Spin-3/2 Ising model on the checkerboard lattice, with J₁, J₂, J₂′, J₃ and D

The infinite checkerboard lattice consists of the integer points (x, y) with x + y odd, with metric R² = x² + y². Only symmetries that also keep the grid of points with x and y both even count. Each site has a doubled spin S = ±1 or ±3, and H = Σ J SᵢSⱼ + Σ D Sᵢ², counting each pair once, with couplings labelled by symmetry class.

class | R² | example | pairs per site
1 | 2 | (1,0) to (0,1) | 2
2 | 4 | (−1,0) to (1,0) | 1
2′ | 4 | (0,1) to (2,1) | 1
3 | 8 | (−1,0) to (1,2) | 2

Bound the ground-state energy per site, E₀, for (J₁, J₂, J₂′, J₃, D) = (−3, −1, 2, 1, 1), (−5, 2, 2, 1, 6), (8, 7, 4, 3, 12) and (3, 1, 2, 1, 3).

With spatial averages Q = ⟨S²⟩ and C = ⟨SᵢSⱼ⟩, the energy per site is E = 2J₁C₁ + J₂C₂ + J₂′C₂′ + 2J₃C₃ + DQ. An inequality that holds in every state of a small cluster can be averaged over all the cluster's symmetry images. That makes it a linear constraint on these moments in any configuration, periodic or not. Below, a, b, c, … are the values on a cluster's sites, in order, and brackets give the classes of their pairs. Each step adds a constraint that the last optimum violates, and minimizes E again. The steps were picked from a wider search, with the final certificate known.

For (−3, −1, 2, 1, 1), E = Q − 6C₁ − C₂ + 2C₂′ + 2C₃. Term by term, E ≥ −98 at the moments (Q, C₁, C₂, C₂′, C₃) = (1, 9, 9, −9, −9).
On the pair a (−1,0), b (1,0) [in class 2], ⟨(a−b)²⟩ = 2Q − 2C₂, so L₁ = Q − C₂ ≥ 0. It was −8 at the last optimum; now linear programming gives E ≥ −90 at (1, 9, 1, −9, −9).
On the straight row a (0,−1), b (1,0), c (2,1) [ab, bc in class 1; ac in 3], ⟨(a−b+c)²⟩ = 3Q − 4C₁ + 2C₃ ≥ 1, as the sum is odd, so L₂ = −1 + 3Q − 4C₁ + 2C₃ ≥ 0. It was −52; now E ≥ −62 at (9, 9, 9, −9, 5).
On (1,0), (0,1), (2,1) [ab, ac in 1; bc in 2′], (2b+2c−a)² ≥ 1 gives L₃ = −1 + 9Q − 8C₁ + 8C₂′ ≥ 0. It was −64; now E ≥ −46 at (9, 9, 9, −1, 5).
On the sites of L₂, −ab + ac − bc ≥ −9 in all 4³ states, so L₄ = 9 − 2C₁ + C₃ ≥ 0. It was −4; now E ≥ −38 at (9, 9, 9, −1, 9).
On (−1,0), (1,0), (1,2) [ab in 2; bc in 2′; ac in 3], ⟨(2b+c−a)²⟩ = 6Q − 4C₂ + 4C₂′ − 2C₃, so L₅ = 3Q − 2C₂ + 2C₂′ − C₃ ≥ 0. It was −2; now E ≥ −37 at (9, 9, 8, −1, 9).
On the square a (1,0), b (0,1), c (2,1), d (1,2) [ab, ac, bd, cd in 1; ad, bc in 2′], ⟨(a−b−c+d)²⟩ = 4Q − 8C₁ + 4C₂′, so L₆ = Q − 2C₁ + C₂′ ≥ 0. It was −10; now E ≥ −36 at (9, 0, 9, −9, −9).
The certificate is E + 36 = L₄ + 2L₆ + (9 − Q) + (9 − C₂) + (9 + C₃), in which no term is negative. From above, a search of periodic cells suggests S = −3 at (1,0), (3,0), (0,1), (0,3); otherwise S = +3, with periods (4,0), (0,4) (8-site 2×2 cell). Per cell SᵢSⱼ sums to 0 over 16, 72 over 8, −72 over 8 and −144 over 16 pairs, which matches the optimum, so E₀ = −36.
Relative to the ordering energy (a uniformly random configuration’s energy minus this one’s), 5 + 36 = 41, the gap went 151%, 132%, 63%, 24%, 4.9%, 2.4%, 0, and dropping one constraint reopens it to 9.8% (L₄) or 2.4% (L₆). For general couplings the multipliers are −J₁ − J₂′ on L₄, J₂′ on L₆, J₂′ − D on (9 − Q), −J₂ on (9 − C₂) and J₁ + J₂′ + 2J₃ on (9 + C₃). Varying J₂ alone, the proof holds for J₂ ≤ 0.

For (−5, 2, 2, 1, 6), E = 6Q − 10C₁ + 2C₂ + 2C₂′ + 2C₃. With L₁ to L₆, E ≥ −26 at (1, 5, −9, 9, 9).
On (1,0), (0,1) [in class 1], ⟨(a−b)²⟩ = 2Q − 2C₁, so L₇ = Q − C₁ ≥ 0. It was −4; now E ≥ −70/3 at (19/3, 19/3, −9, 19/3, 11/3).
On (−1,0), (1,0), (0,1) [ac, bc in 1; ab in 2], (a+b−c)² ≥ 1 gives L₈ = −1 + 3Q − 4C₁ + 2C₂ ≥ 0. It was −76/3; now E ≥ −32/3 at (19/3, 0, −9, −19/3, −9).
On the sites of L₅, (a+b+c)² ≥ 1 gives L₉ = −1 + 3Q + 2C₂ + 2C₂′ + 2C₃ ≥ 0. It was −92/3; now E ≥ −50/9 at (19/3, 23/9, −35/9, −11/9, −35/9).
On the centred square a (0,−1), b (2,−1), c (1,0), d (0,1), e (2,1) [ac, bc, cd, ce in 1; ad, be in 2; ab, de in 2′; ae, bd in 3], ⟨(a+b−2c+d+e)²⟩ = 8Q − 16C₁ + 4C₂ + 4C₂′ + 4C₃, so L₁₀ = 2Q − 4C₁ + C₂ + C₂′ + C₃ ≥ 0. It was −59/9; now E ≥ 1 at (1, 1/2, 0, 0, 0).
The certificate is E − 1 = (1/2)L₂ + L₆ + (1/2)L₈ + L₁₀. Take S = −1 where x − y ≡ 1, 3 mod 8; otherwise S = +1 (8-site cell). Per cell SᵢSⱼ sums to 8 over 16, 0 over 8, 0 over 8 and 0 over 16 pairs, which matches the optimum, so E₀ = 1.
Relative to the ordering energy, 30 − 1 = 29, the gap went 93%, 84%, 40%, 23%, 0, and dropping one constraint reopens it to 3.4% (L₂), 3.4% (L₆), 3.4% (L₈) or 23% (L₁₀). The simpler choice of S = +1 everywhere has moments (1, 1, 1, 1, 1), so the certificate's nonzero term is L₁₀ = 1, and it lies 1 above the lower bound.

For (8, 7, 4, 3, 12), E = 12Q + 16C₁ + 7C₂ + 4C₂′ + 6C₃. With L₁ to L₁₀, E ≥ −165 at (1, −9, −9, 9, −1).
On the sites of L₇, ⟨(a+b)²⟩ = 2Q + 2C₁, so L₁₁ = Q + C₁ ≥ 0. It was −8; now E ≥ −133 at (9, −9, −9, 5, −9).
On the sites of L₈, (a+b+c)² ≥ 1 gives L₁₂ = −1 + 3Q + 4C₁ + 2C₂ ≥ 0. It was −28; now E ≥ −91 at (9, −9, 5, −9, −9).
On the sites of L₂, (a+b+c)² ≥ 1 gives L₁₃ = −1 + 3Q + 4C₁ + 2C₃ ≥ 0. It was −28; now E ≥ −42 at (9, −11/2, −2, −9, −2).
On the sites of L₃, (a+b+c)² ≥ 1 gives L₁₄ = −1 + 3Q + 4C₁ + 2C₂′ ≥ 0. It was −14; now E ≥ −35 at (9, −13/3, −13/3, −13/3, −13/3).
On the sites of L₂, ab + ac + bc ≥ −9 in all 4³ states, so L₁₅ = 9 + 2C₁ + C₃ ≥ 0. It was −4; now E ≥ −23 at (19/3, −3, −3, −3, −3).
On the sites of L₁₀, ⟨(a+b+c+d+e)²⟩ = 5Q + 8C₁ + 4C₂ + 4C₂′ + 4C₃ ≥ 1, so L₁₆ = −1 + 5Q + 8C₁ + 4C₂ + 4C₂′ + 4C₃ ≥ 0. It was −88/3; now E ≥ 5/7 at (39/7, 0, −55/7, 9, −55/7).
On the sites of L₁, ⟨(a+b)²⟩ = 2Q + 2C₂, so L₁₇ = Q + C₂ ≥ 0. It was −16/7; now E ≥ 3 at (1, 0, −1, 1, −1).
The certificate is E − 3 = L₁₂ + L₁₃ + L₁₆ + L₁₇. Take S = −1 at (1,0), (0,1), (2,1), (1,2); otherwise S = +1, with periods (4,0), (0,4) (8-site 2×2 cell). Per cell SᵢSⱼ sums to 0 over 16, −8 over 8, 8 over 8 and −16 over 16 pairs, which matches the optimum, so E₀ = 3.
Relative to the ordering energy, 60 − 3 = 57, the gap went 295%, 239%, 165%, 79%, 67%, 46%, 4.0%, 0, and dropping one constraint reopens it to 35% (L₁₂), 19% (L₁₃), 46% (L₁₆) or 4.0% (L₁₇). For general couplings the multipliers are (5J₂′ + 4D − 2J₁ − 4J₂ − 8J₃)/8 on L₂, (5J₂′ + 4D − 4J₂ − 12J₃)/4 on L₁₂, (2J₁ + 4J₂ − 9J₂′ + 16J₃ − 4D)/8 on L₁₃, J₂′/4 on L₁₆ and (6J₂ − 7J₂′ + 12J₃ − 4D)/2 on L₁₇. Varying J₂′ alone, the proof holds for 4 ≤ J₂′ ≤ 30/7.

For (3, 1, 2, 1, 3), E = 3Q + 6C₁ + C₂ + 2C₂′ + 2C₃. With L₁ to L₁₇, E ≥ −20/3 at (19/3, −29/6, 2/3, 2/3, 2/3).
On the centred square a (0,−1), b (2,−1), c (1,0), d (0,1), e (2,1), add these lines, whose means follow the arrows:
  9c² + 3(a² + b² + d² + e²) → 21Q
  12(ac + bc + cd + ce) → 48C₁
  6(ad + be) → 12C₂
  6(ab + de) → 12C₂′
  8(ae + bd) → 16C₃
Over 4⁵ states the least sum is −27, so L₁₈ = 27 + 21Q + 48C₁ + 12C₂ + 12C₂′ + 16C₃ ≥ 0. It was −136/3, but (19/3, −2, 19/3, −5, −5) still reaches −20/3.
On a (1,0), b (−2,1), c (0,1), d (2,1), e (1,2) [ac, ad, ce, de in 1; ae, bc, cd in 2′; ab, be in a further class 4, with R² = 10; bd in a further class 5′, with R² = 16], ⟨(a−b+c+d+e)²⟩ = 5Q + 8C₁ + 2C₂′ − 4C₄ − 2C₅′ ≥ 1, so −1 + 5Q + 8C₁ + 2C₂′ − 4C₄ − 2C₅′ ≥ 0. On a (0,−1), b (2,−1), c (−1,0), d (1,0), e (0,1), f (2,1) [ac, ad, bd, ce, de, df in 1; ae, bf, cd in 2; ab, ef in 2′; af, be in 3; bc, cf in 4], ⟨(2a+2b−c+3d+2e+2f)²⟩ = 26Q + 40C₁ + 10C₂ + 16C₂′ + 16C₃ − 8C₄, so 13Q + 20C₁ + 5C₂ + 8C₂′ + 8C₃ − 4C₄ ≥ 0. On a (−1,0), b (1,0), c (−2,1), d (0,1), e (2,1), f (−1,2), g (1,2) [ac, ad, bd, be, cf, df, dg, eg in 1; ab, fg in 2; af, bg, cd, de in 2′; ag, bf in 3; ae, bc, cg, ef in 4; ce in 5′], ⟨(2a+2b+c+3d+e+2f+2g)²⟩ = 27Q + 64C₁ + 16C₂ + 28C₂′ + 16C₃ + 16C₄ + 2C₅′ ≥ 1, so −1 + 27Q + 64C₁ + 16C₂ + 28C₂′ + 16C₃ + 16C₄ + 2C₅′ ≥ 0. Adding these three with weights 1, 3 and 1 cancels C₄ and C₅′ and leaves L₁₉ = −2 + 71Q + 132C₁ + 31C₂ + 54C₂′ + 40C₃ ≥ 0. It was −90; now E ≥ −145/42 at (19/3, −101/28, 19/3, −25/14, −25/14).
On a (1,0), b (−2,1), c (0,1), d (2,1), e (1,2) [ac, ad, ce, de in 1; ae, bc, cd in 2′; ab, be in 4; bd in 5′], ⟨(a−b+c+d+e)²⟩ = 5Q + 8C₁ + 2C₂′ − 4C₄ − 2C₅′ ≥ 1, so −1 + 5Q + 8C₁ + 2C₂′ − 4C₄ − 2C₅′ ≥ 0. On a (0,−1), b (−1,0), c (1,0), d (3,0), e (0,1) [ab, ac, be, ce in 1; ae, bc, cd in 2; ad, de in 4; bd in a further class 5, with R² = 16], ⟨(a+2b+c−2d+e)²⟩ = 11Q + 12C₁ + 2C₂ − 8C₄ − 8C₅ ≥ 1, so −1 + 11Q + 12C₁ + 2C₂ − 8C₄ − 8C₅ ≥ 0. On a (1,−2), b (−1,0), c (1,0), d (3,0), e (0,1), f (2,1) [be, ce, cf, df in 1; bc, cd in 2; ac, ef in 2′; ab, ad in 3; ae, af, bf, de in 4; bd in 5], ⟨(2a+b−c+d−e−f)²⟩ = 9Q − 4C₂ − 2C₂′ + 8C₃ − 12C₄ + 2C₅ ≥ 1, so −1 + 9Q − 4C₂ − 2C₂′ + 8C₃ − 12C₄ + 2C₅ ≥ 0. On a (−1,0), b (1,0), c (−2,1), d (0,1), e (2,1), f (−1,2), g (1,2) [ac, ad, bd, be, cf, df, dg, eg in 1; ab, fg in 2; af, bg, cd, de in 2′; ag, bf in 3; ae, bc, cg, ef in 4; ce in 5′], ⟨(2a+2b+c+3d+e+2f+2g)²⟩ = 27Q + 64C₁ + 16C₂ + 28C₂′ + 16C₃ + 16C₄ + 2C₅′ ≥ 1, so −1 + 27Q + 64C₁ + 16C₂ + 28C₂′ + 16C₃ + 16C₄ + 2C₅′ ≥ 0. Adding these four with weights 14, 3, 12 and 14 cancels C₄, C₅ and C₅′ and leaves L₂₀ = −43 + 589Q + 1044C₁ + 182C₂ + 396C₂′ + 320C₃ ≥ 0. It was −1431/7; now E ≥ −142/51 at (19/3, −256/119, 911/357, −121/119, −559/119).
On the straight row a (−1,−2), b (0,−1), c (1,0), d (2,1), e (3,2), add:
  9c² + 3(a² + e²) → 15Q
  9(bc + cd) + 8(ab + de) → 34C₁
  12(ac + ce) + bd → 25C₃
Over 4⁵ states the least sum is −90, so L₂₁ = 90 + 15Q + 34C₁ + 25C₃ ≥ 0. It was −664/119; now E ≥ −14662/5301 at (34237/5301, −4210/1767, 13915/5301, −5305/5301, −7483/1767).
The certificate is E + 14662/5301 = (321/1178)L₁₅ + (40/5301)L₁₈ + (82/15903)L₁₉ + (131/31806)L₂₀ + (35/10602)L₂₁. Take S = −3 at (1,−8), (0,−5), (2,−5), (−1,−2), (1,−2), (3,−2), (5,−2), (0,1), (3,2), (5,2), (0,5), (4,5), (−1,8), (1,8), (3,8), (0,11); S = +3 at (2,−7), (1,−4), (3,−4), (−2,−3), (−1,0), (1,0), (3,0), (5,0), (−2,3), (2,3), (4,3), (−1,6), (1,6), (3,6), (5,6), (2,9); S = −1 at (−2,−5), (0,−1), (4,−1), (−2,1), (2,1), (4,1), (−1,2), (1,2), (−1,4), (1,4), (3,4), (5,4), (−2,5), (2,5), (0,7), (4,7); otherwise S = +1, with periods (8,0), (4,16) (64-site cell). Per cell SᵢSⱼ sums to −224 over 128, 136 over 64, −48 over 64 and −432 over 128 pairs, and the moments are (5, −7/4, 17/8, −3/4, −27/8), so −14662/5301 ≤ E₀ ≤ −13/8. The gap, (321/1178)·(17/8) + (40/5301)·(21/2) + (82/15903)·(99/8) + (131/31806)·(339/4) + (35/10602)·(169/8) = 48383/42408, comes from L₁₅ = 17/8, L₁₈ = 21/2, L₁₉ = 99/8, L₂₀ = 339/4 and L₂₁ = 169/8. The search did not close it.
Relative to the ordering energy, 15 + 13/8 = 133/8, the gap went 30%, 30%, 11%, 7.0%, 6.9%, and dropping one constraint widens it to 12% (L₁₅), 7.0% (L₁₈), 7.0% (L₁₉), 11% (L₂₀) or 7.0% (L₂₁). The simpler choice of S = −1 at (0,1); S = +3 at (1,0), (3,0), (2,3); S = −3 at (0,−1), (1,2), (3,2), (0,5); otherwise S = +1, with periods (4,0), (2,6) (12-site cell) has moments (17/3, −8/3, 7/3, 1/3, −8/3), so the certificate's nonzero terms are L₁₅ = 1, L₁₈ = 22/3, L₁₉ = 32, L₂₀ = 214 and L₂₁ = 53/3, and it lies (321/1178)·1 + (40/5301)·(22/3) + (82/15903)·32 + (131/31806)·214 + (35/10602)·(53/3) = 7594/5301 above the lower bound.

The searches whose results were kept took 2 s.